# Selected configuration interaction with a rigorous bound on everything left out: 5 electrons in 5 orbitals of H₂B···CH₃···SCH₃ with C1 1.64 Å from B and 3.99 Å from S

The reacting complex H₂B···CH₃···SCH₃, with C1 1.64 Å from B and 3.99 Å from S, in a straight line. Its heavy atoms lie in the xy plane. We keep 5 electrons in 5 localized ROHF/6-31G orbitals of the doublet, and freeze the other 36. Filled in the mean field: 1 = σ(C1–B), 2 = pz(S). Half filled: 3 = p(S). Empty: 4 = pz(B), 5 = σ*(C1–B). The exchange integrals (pq|pq) listed below are rounded up, to keep the repulsion positive.

H = Σ h_pq E_pq + ½ Σ (pq|rs) (E_pq E_rs − δ_qr E_ps), where E_pq = a†_p↑ a_q↑ + a†_p↓ a_q↓. It is defined by these rounded integrals, in units of 10 millihartree, with h_pq = h_qp and (pq|rs) = (qp|rs) = (rs|pq). Any others are zero.
h11 = −157, h22 = −147, h33 = −147, h44 = −90, h55 = −76, h15 = −8, h35 = 1
(11|11) = 63, (11|22) = 11, (11|33) = 12, (11|44) = 40, (11|55) = 56, (22|22) = 47, (22|33) = 42, (22|44) = 9, (22|55) = 11, (33|33) = 47, (33|44) = 10, (33|55) = 12, (44|44) = 48, (44|55) = 41, (55|55) = 54
(13|13) = 1, (14|14) = 3, (15|15) = 14, (23|23) = 3, (35|35) = 1, (45|45) = 4
(11|13) = −1, (11|15) = 4, (22|15) = 1, (22|35) = −1, (33|13) = 1, (33|15) = 1, (33|35) = −1, (44|13) = −1, (44|15) = −8, (55|13) = −1, (55|15) = 3
(14|45) = −3

Proved bounds are rounded outwards, and the gaps between them come from the printed numbers. Means, estimates and other approximate numbers below are rounded one at a time, so a list of them can miss its exact total in the last digit, and one that shows as zero may just be small.

Let E be the lowest energy of 5 electrons with total spin 1/2. Diagonalizing H among a few configurations gives an upper bound, and second-order perturbation theory estimates what the others add. The aim is to turn that estimate into a lower bound, without using any matrix element between two of the others. Write n1 = E_11, T12 = E_12 + E_21 and so on.

## A cheap bound that depends only on the occupations

Let δn = n − (2, 2, 1, 0, 0), and let X_pq be δn_p for p = q and T_pq for p < q. Let W = ½ Σ (pq|rs) X_pq X_rs, summed over p ≤ q and r ≤ s. Then H − W is a one-electron operator, which is h plus the mean field's Hartree potential, less its Hartree energy and the self-interaction ½ Σ (pr|rq) E_pq:
H − W = −516.5 − 37.5 δn1 − 14 δn2 − 18 δn3 − 9.5 δn4 + 33.5 δn5 − T13 + T15 − 1.5 T35
Completing the square on each T in W leaves a screened repulsion between the δn alone. Rounded, with its diagonal lowered until an exact Cholesky factorization shows that W − W′ is a sum of squares, it is
W′ = 30 δn1² + 22.5 δn2² + 22 δn3² + 20.5 δn4² + 25.5 δn5² + 11 δn1 δn2 + 13 δn1 δn3 + 41 δn1 δn4 + 54 δn1 δn5 + 41 δn2 δn3 + 10 δn2 δn4 + 11 δn2 δn5 + 12 δn3 δn4 + 13 δn3 δn5 + 42 δn4 δn5
Squaring a_p ± a_q and its adjoint shows that ±T_pq is at most n_p + n_q, at most 4 − n_p − n_q, and so at most 2. Bound each T in H − W by the first of these if the mean field puts fewer than two electrons in p and q, by the second if it puts more, and otherwise by 2. Then H ≥ M, where
M = −521 − 36.5 δn1 − 14 δn2 − 18.5 δn3 − 9.5 δn4 + 32 δn5 + W′

From here on, write the occupations in a row, and measure energies from that of the mean-field determinant 22100, which is −497. M is −24 there, so it is a poor bound by itself. But it is positive for most occupations, and only two of the 51 ways to occupy the orbitals with this spin have M ≤ 0:
22100: −24, 21200: −25

## Completing the square on the coupling

Let P project on some chosen occupations, with all their spin couplings, and Q on the rest. Take an energy L below the M of all the rest, and let D = Q (M − L) Q and C = Q H P. Then
H − L = (D + C)† D⁻¹ (D + C) + Q (H − M) Q + [P (H − L) P − C† D⁻¹ C].
The first two terms are nonnegative, so E ≥ L whenever the small matrix in brackets is. That matrix is second-order perturbation theory, with M in its denominators in place of the true energies. In each round below, the matrix in brackets was checked to be positive in exact arithmetic, and the upper bound, which is the lowest eigenvalue of PHP rounded up, was checked too. We stop if the two bounds differ by less than 1 millihartree plus 12% of the upper bound's size. Start with P as the occupations just listed.

## Round 1

P has two states. The upper bound is 0.00, and the highest L that works is −1.81. The lowest eigenvector x of the matrix in brackets has its main weights of about 1.00 on 22100.
For the main occupations outside P, the table shows the length v of the part of Hx that has them, the mean energy H̄ of that part, and how much it lowers the energy of x in perturbation theory and in the bound. The table has up to ten of them, those for which its last column is largest.

| occupations | v | H̄ | M | v²/(H̄ − L) | v²/(M − L) |
| --- | --- | --- | --- | --- | --- |
| 22001 | 1.00 | 87.0 | 61 | 0.01 | 0.02 |
| 12101 | 1.41 | 88.0 | 46 | 0.02 | 0.04 |
| 02120 | 3.00 | 108.0 | 68 | 0.08 | 0.13 |
| 02102 | 14.00 | 153.0 | 119 | 1.27 | 1.62 |

Summed over everything outside P, with unrounded values, the energy of x is lowered by about 1.38 in perturbation theory and by 1.81 in the bound.
In the table, the difference is largest for 02102, so move that into P.

## Round 2

P has three states. The upper bound is −1.27, and the highest L that works is −1.42. The lowest eigenvector x of the matrix in brackets has its main weights of about 0.99 on 22100.

Summed over everything outside P, with unrounded values, the energy of x is lowered by about 0.09 in perturbation theory and by 0.14 in the bound.
The two bounds are now close, so stop here.

## Result

So −498.42 ≤ E ≤ −498.27 is proved for this Hamiltonian. The window is 0.15 wide (about 1.5 millihartree), against the 1.27 by which the upper bound lies below the mean-field determinant. Diagonalizing in floating point gives E ≈ −498.36, which isn't part of the proof.

# The same method for 5 electrons in 5 orbitals of H₂B···CH₃···SCH₃ with C1 1.83 Å from B and 2.50 Å from S

The reacting complex H₂B···CH₃···SCH₃, with C1 1.83 Å from B and 2.50 Å from S, in a straight line. Its heavy atoms lie in the xy plane. We keep 5 electrons in 5 localized ROHF/6-31G orbitals of the doublet, and freeze the other 36. Filled in the mean field: 1 = σ(C1–B), 2 = pz(S). Half filled: 3 = p(S). Empty: 4 = pz(B), 5 = σ*(C1–B). The exchange integrals (pq|pq) listed below are rounded up, to keep the repulsion positive.

H = Σ h_pq E_pq + ½ Σ (pq|rs) (E_pq E_rs − δ_qr E_ps), where E_pq = a†_p↑ a_q↑ + a†_p↓ a_q↓. It is defined by these rounded integrals, in units of 10 millihartree, with h_pq = h_qp and (pq|rs) = (qp|rs) = (rs|pq). Any others are zero.
h11 = −159, h22 = −156, h33 = −154, h44 = −96, h55 = −97, h13 = −8, h15 = −12, h24 = −1, h35 = 3
(11|11) = 54, (11|22) = 17, (11|33) = 20, (11|44) = 37, (11|55) = 51, (22|22) = 47, (22|33) = 41, (22|44) = 12, (22|55) = 16, (33|33) = 45, (33|44) = 14, (33|55) = 20, (44|44) = 48, (44|55) = 39, (55|55) = 52
(13|13) = 3, (14|14) = 3, (15|15) = 13, (23|23) = 3, (24|24) = 1, (34|34) = 1, (35|35) = 2, (45|45) = 3
(11|13) = −6, (11|15) = 4, (11|35) = 2, (22|13) = 5, (22|15) = 2, (22|24) = 1, (22|35) = −3, (33|13) = 5, (33|15) = 3, (33|24) = 1, (33|35) = −4, (44|13) = −5, (44|15) = −8, (44|24) = −1, (44|35) = 4, (55|13) = −6, (55|15) = 4, (55|35) = 2
(13|15) = 1, (13|35) = −1, (14|34) = −1, (14|45) = −2, (15|35) = −3, (34|45) = 1

Let E be the lowest energy of 5 electrons with total spin 1/2.

## A cheap bound that depends only on the occupations

Let δn = n − (2, 2, 1, 0, 0), and let X_pq be δn_p for p = q and T_pq for p < q. Let W = ½ Σ (pq|rs) X_pq X_rs, summed over p ≤ q and r ≤ s. Then H − W is a one-electron operator, which is h plus the mean field's Hartree potential, less its Hartree energy and the self-interaction ½ Σ (pr|rq) E_pq:
H − W = −520.5 − 33.5 δn1 − 12.5 δn2 − 14 δn3 − 12 δn4 + 22 δn5 − 2.5 T13 + 0.5 T15 + 2 T24 − 3 T35
Completing the square on each T in W leaves a screened repulsion between the δn alone. Rounded, with its diagonal lowered until an exact Cholesky factorization shows that W − W′ is a sum of squares, it is
W′ = 18 δn1² + 17 δn2² + 15 δn3² + 16.5 δn4² + 17 δn5² + 28 δn1 δn2 + 32 δn1 δn3 + 29 δn1 δn4 + 35 δn1 δn5 + 29 δn2 δn3 + 23 δn2 δn4 + 27 δn2 δn5 + 26 δn3 δn4 + 32 δn3 δn5 + 31 δn4 δn5
Squaring a_p ± a_q and its adjoint shows that ±T_pq is at most n_p + n_q, at most 4 − n_p − n_q, and so at most 2. Bound each T in H − W by the first of these if the mean field puts fewer than two electrons in p and q, by the second if it puts more, and otherwise by 2. Then H ≥ M, where
M = −531 − 31 δn1 − 12.5 δn2 − 14.5 δn3 − 12 δn4 + 19 δn5 + W′

From here on, write the occupations in a row, and measure energies from that of the mean-field determinant 22100, which is −499. M is −32 there, so it is a poor bound by itself. But it is positive for most occupations, and only nine of the 51 ways to occupy the orbitals with this spin have M ≤ 0:
22100: −32, 22010: −24, 21200: −31, 21110: −21, 21020: 0, 20210: −12, 12200: −14.5, 12110: −7.5, 11210: −7.5

## Completing the square on the coupling

In each round below, the matrix in brackets was checked to be positive in exact arithmetic, and the upper bound, which is the lowest eigenvalue of PHP rounded up, was checked too. Start with P as the occupations just listed.

## Round 1

P has twelve states. The upper bound is −0.08, and the highest L that works is −3.22. The lowest eigenvector x of the matrix in brackets has its main weights of about 1.00 on 22100.

| occupations | v | H̄ | M | v²/(H̄ − L) | v²/(M − L) |
| --- | --- | --- | --- | --- | --- |
| 21011 | 0.33 | 147.6 | 19.5 | 0.00 | 0.00 |
| 20120 | 1.07 | 143.0 | 11 | 0.01 | 0.08 |
| 12101 | 1.16 | 54.6 | 18 | 0.02 | 0.06 |
| 12020 | 1.03 | 82.0 | 10.5 | 0.01 | 0.08 |
| 12002 | 3.06 | 120.0 | 50.5 | 0.08 | 0.17 |
| 11111 | 0.68 | 109.4 | 32 | 0.00 | 0.01 |
| 02201 | 1.03 | 102.0 | 36.5 | 0.01 | 0.03 |
| 02120 | 3.03 | 88.0 | 28 | 0.10 | 0.29 |
| 02102 | 13.07 | 119.0 | 68 | 1.40 | 2.40 |
| 01112 | 0.64 | 161.8 | 85 | 0.00 | 0.00 |

Summed over everything outside P, with unrounded values, the energy of x is lowered by about 1.64 in perturbation theory and by 3.14 in the bound.
In the table, the difference is largest for 02102, so move that into P.

## Round 2

P has 13 states. The upper bound is −1.49, and the highest L that works is −2.35. The lowest eigenvector x of the matrix in brackets has its main weights of about 0.98 on 22100.

| occupations | v | H̄ | M | v²/(H̄ − L) | v²/(M − L) |
| --- | --- | --- | --- | --- | --- |
| 22001 | 0.14 | 62.0 | 1.5 | 0.00 | 0.01 |
| 21011 | 0.35 | 147.6 | 19.5 | 0.00 | 0.01 |
| 20120 | 1.07 | 143.0 | 11 | 0.01 | 0.09 |
| 12101 | 1.27 | 52.7 | 18 | 0.03 | 0.08 |
| 12020 | 1.02 | 82.0 | 10.5 | 0.01 | 0.08 |
| 12002 | 3.81 | 120.0 | 50.5 | 0.12 | 0.27 |
| 11111 | 0.72 | 109.4 | 32 | 0.00 | 0.02 |
| 02201 | 1.58 | 102.0 | 36.5 | 0.02 | 0.06 |
| 02120 | 2.67 | 88.0 | 28 | 0.08 | 0.23 |
| 01112 | 0.83 | 161.8 | 85 | 0.00 | 0.01 |

Summed over everything outside P, with unrounded values, the energy of x is lowered by about 0.28 in perturbation theory and by 0.85 in the bound.
In the table, the difference is largest for 20120, 12101, 12020, 12002, 02201 and 02120, so move those into P.

## Round 3

P has 20 states. The upper bound is −1.76, and the highest L that works is −1.94. The lowest eigenvector x of the matrix in brackets has its main weights of about 0.76 on 22100 and 0.21 on 12101.

Summed over everything outside P, with unrounded values, the energy of x is lowered by about 0.59 in perturbation theory and by 10.63 in the bound.
The two bounds are now close, so stop here.

## Result

So −500.94 ≤ E ≤ −500.76 is proved for this Hamiltonian. The window is 0.18 wide (about 1.8 millihartree), against the 1.76 by which the upper bound lies below the mean-field determinant. Diagonalizing in floating point gives E ≈ −500.77, which isn't part of the proof.

# The same method for 5 electrons in 5 orbitals of H₂B···CH₃···SCH₃ with C1 2.01 Å from B and 2.22 Å from S

The reacting complex H₂B···CH₃···SCH₃, with C1 2.01 Å from B and 2.22 Å from S, in a straight line. Its heavy atoms lie in the xy plane. We keep 5 electrons in 5 localized ROHF/6-31G orbitals of the doublet, and freeze the other 36. Filled in the mean field: 1 = σ(B–C1–S), 2 = pz(S). Half filled: 3 = sp(B) − p(S). Empty: 4 = pz(B), 5 = σ*(C1–B). The exchange integrals (pq|pq) listed below are rounded up, to keep the repulsion positive.

H = Σ h_pq E_pq + ½ Σ (pq|rs) (E_pq E_rs − δ_qr E_ps), where E_pq = a†_p↑ a_q↑ + a†_p↓ a_q↓. It is defined by these rounded integrals, in millihartree, with h_pq = h_qp and (pq|rs) = (qp|rs) = (rs|pq). Any others are zero.
h11 = −1573, h22 = −1588, h33 = −1480, h44 = −931, h55 = −1044, h13 = 159, h15 = −121, h24 = −11, h35 = −95
(11|11) = 437, (11|22) = 215, (11|33) = 275, (11|44) = 317, (11|55) = 443, (22|22) = 466, (22|33) = 362, (22|44) = 122, (22|55) = 194, (33|33) = 369, (33|44) = 187, (33|55) = 261, (44|44) = 482, (44|55) = 352, (55|55) = 485
(12|12) = 5, (13|13) = 70, (14|14) = 19, (15|15) = 115, (23|23) = 21, (24|24) = 1, (25|25) = 3, (34|34) = 8, (35|35) = 47, (45|45) = 23
(11|13) = 60, (11|15) = 51, (11|24) = −3, (11|35) = −25, (22|13) = −86, (22|15) = 16, (22|24) = 10, (22|35) = 67, (33|13) = −57, (33|15) = 11, (33|24) = 5, (33|35) = 46, (44|13) = 89, (44|15) = −68, (44|24) = −9, (44|35) = −82, (55|13) = 75, (55|15) = 58, (55|24) = −4, (55|35) = −35
(12|14) = −1, (12|23) = −9, (12|25) = −2, (12|34) = −1, (12|45) = 1, (13|15) = −15, (13|24) = −5, (13|35) = −49, (14|34) = 12, (14|45) = −19, (15|24) = 2, (15|35) = 40, (23|25) = 6, (23|34) = 1, (24|35) = 4, (34|45) = −13

Let E be the lowest energy of 5 electrons with total spin 1/2.

## A cheap bound that depends only on the occupations

Let δn = n − (2, 2, 1, 0, 0), and let X_pq be δn_p for p = q and T_pq for p < q. Let W = ½ Σ (pq|rs) X_pq X_rs, summed over p ≤ q and r ≤ s. Then H − W is a one-electron operator, which is h plus the mean field's Hartree potential, less its Hartree energy and the self-interaction ½ Σ (pr|rq) E_pq:
H − W = −5077 − 317 δn1 − 112 δn2 − 94.5 δn3 − 132.5 δn4 + 154.5 δn5 + 27 T13 + 4.5 T15 + 7.5 T24 + 40.5 T35
Completing the square on each T in W leaves a screened repulsion between the δn alone. Rounded, with its diagonal lowered until an exact Cholesky factorization shows that W − W′ is a sum of squares, it is
W′ = 173.5 δn1² + 164 δn2² + 156.5 δn3² + 165.5 δn4² + 176.5 δn5² + 286 δn1 δn2 + 324 δn1 δn3 + 271 δn1 δn4 + 335 δn1 δn5 + 279 δn2 δn3 + 251 δn2 δn4 + 286 δn2 δn5 + 270 δn3 δn4 + 325 δn3 δn5 + 289 δn4 δn5
Squaring a_p ± a_q and its adjoint shows that ±T_pq is at most n_p + n_q, at most 4 − n_p − n_q, and so at most 2. Bound each T in H − W by the first of these if the mean field puts fewer than two electrons in p and q, by the second if it puts more, and otherwise by 2. Then H ≥ M, where
M = −5168.5 − 290 δn1 − 112 δn2 − 108 δn3 − 132.5 δn4 + 114 δn5 + W′

From here on, write the occupations in a row, and measure energies from that of the mean-field determinant 22100, which is −4866. M is −302.5 there, so it is a poor bound by itself. But it is positive for most occupations, and only 13 of the 51 ways to occupy the orbitals with this spin have M ≤ 0:
22100: −302.5, 22010: −275, 22001: −72.5, 21200: −257, 21110: −244.5, 21101: −22, 21020: −128, 21011: −2.5, 20210: −131, 20120: −29.5, 12200: −114.5, 12110: −77, 11210: −50.5

## Completing the square on the coupling

In each round below, the matrix in brackets was checked to be positive in exact arithmetic, and the upper bound, which is the lowest eigenvalue of PHP rounded up, was checked too. Start with P as the occupations just listed.

## Round 1

P has 18 states. The upper bound is −0.1, and the highest L that works is −106.3. The lowest eigenvector x of the matrix in brackets has its main weights of about 0.08 on 21200 and 0.91 on 21020.
So L is now limited by a state that is unlike the mean field. What lowers it most is its coupling to 11120, whose M is 182.3 above L.

| occupations | v | H̄ | M | v²/(H̄ − L) | v²/(M − L) |
| --- | --- | --- | --- | --- | --- |
| 21002 | 4.6 | 1318 | 229 | 0.0 | 0.1 |
| 12011 | 4.7 | 867 | 161 | 0.0 | 0.1 |
| 11201 | 14.1 | 691 | 163 | 0.2 | 0.7 |
| 11120 | 416.4 | 977 | 76 | 160.1 | 951.1 |
| 11021 | 230.6 | 1783 | 326 | 28.1 | 123.0 |
| 02111 | 7.7 | 861 | 372 | 0.1 | 0.1 |
| 01220 | 61.7 | 985 | 292 | 3.5 | 9.6 |
| 01202 | 30.4 | 1122 | 613 | 0.8 | 1.3 |
| 01121 | 18.6 | 1516 | 543 | 0.2 | 0.5 |
| 01022 | 109.7 | 2285 | 810 | 5.0 | 13.1 |

Summed over everything outside P, with unrounded values, the energy of x is lowered by about 198.1 in perturbation theory and by 1099.8 in the bound.
In the table, the difference is largest for 11120, so move that into P.

## Round 2

P has 20 states. The upper bound is −0.1, and the highest L that works is −60.5. The lowest eigenvector x of the matrix in brackets has its main weights of about 0.94 on 22100, 0.04 on 22001 and 0.02 on 12200.

| occupations | v | H̄ | M | v²/(H̄ − L) | v²/(M − L) |
| --- | --- | --- | --- | --- | --- |
| 20201 | 10.0 | 728 | 111.5 | 0.1 | 0.6 |
| 20102 | 4.0 | 1571 | 367.5 | 0.0 | 0.0 |
| 12101 | 102.3 | 496 | 116.5 | 18.8 | 59.1 |
| 12020 | 14.6 | 729 | 64.5 | 0.3 | 1.7 |
| 12002 | 28.2 | 946 | 363.5 | 0.8 | 1.9 |
| 11111 | 4.7 | 968 | 192.5 | 0.0 | 0.1 |
| 10220 | 1.9 | 1149 | 170.5 | 0.0 | 0.0 |
| 02120 | 16.9 | 851 | 284.5 | 0.3 | 0.8 |
| 02102 | 103.3 | 1021 | 565.5 | 9.9 | 17.0 |
| 02021 | 4.0 | 1284 | 530.5 | 0.0 | 0.0 |

Summed over everything outside P, with unrounded values, the energy of x is lowered by about 30.2 in perturbation theory and by 81.3 in the bound.
In the table, the difference is largest for 12101, so move that into P.

## Round 3

P has 22 states. The upper bound is −8.6, and the highest L that works is −38.3. The lowest eigenvector x of the matrix in brackets has its main weights of about 0.98 on 22100 and 0.02 on 12101.

| occupations | v | H̄ | M | v²/(H̄ − L) | v²/(M − L) |
| --- | --- | --- | --- | --- | --- |
| 20201 | 5.3 | 728 | 111.5 | 0.0 | 0.2 |
| 20102 | 3.0 | 1571 | 367.5 | 0.0 | 0.0 |
| 20021 | 3.2 | 2415 | 224.5 | 0.0 | 0.0 |
| 12020 | 10.5 | 729 | 64.5 | 0.1 | 1.1 |
| 12002 | 34.7 | 946 | 363.5 | 1.2 | 3.0 |
| 11111 | 14.6 | 950 | 192.5 | 0.2 | 0.9 |
| 10220 | 2.8 | 1149 | 170.5 | 0.0 | 0.0 |
| 02201 | 8.3 | 787 | 317.5 | 0.1 | 0.2 |
| 02120 | 18.8 | 851 | 284.5 | 0.4 | 1.1 |
| 02102 | 121.5 | 1021 | 565.5 | 13.9 | 24.4 |

Summed over everything outside P, with unrounded values, the energy of x is lowered by about 16.1 in perturbation theory and by 31.0 in the bound.
In the table, the difference is largest for 02102, so move that into P.

## Round 4

P has 23 states. The upper bound is −22.4, and the highest L that works is −30.8. The lowest eigenvector x of the matrix in brackets has its main weights of about 0.97 on 22100 and 0.02 on 02102.

Summed over everything outside P, with unrounded values, the energy of x is lowered by about 3.4 in perturbation theory and by 10.0 in the bound.
More rounds would narrow the window further, at the cost of a larger matrix. But we allow only four rounds, or five if the fourth is limited by a state that is unlike the mean field.

## Result

So −4896.8 ≤ E ≤ −4888.4 is proved for this Hamiltonian. The window is 8.4 millihartree wide, against the 22.4 by which the upper bound lies below the mean-field determinant. Diagonalizing in floating point gives E ≈ −4891.3, which isn't part of the proof.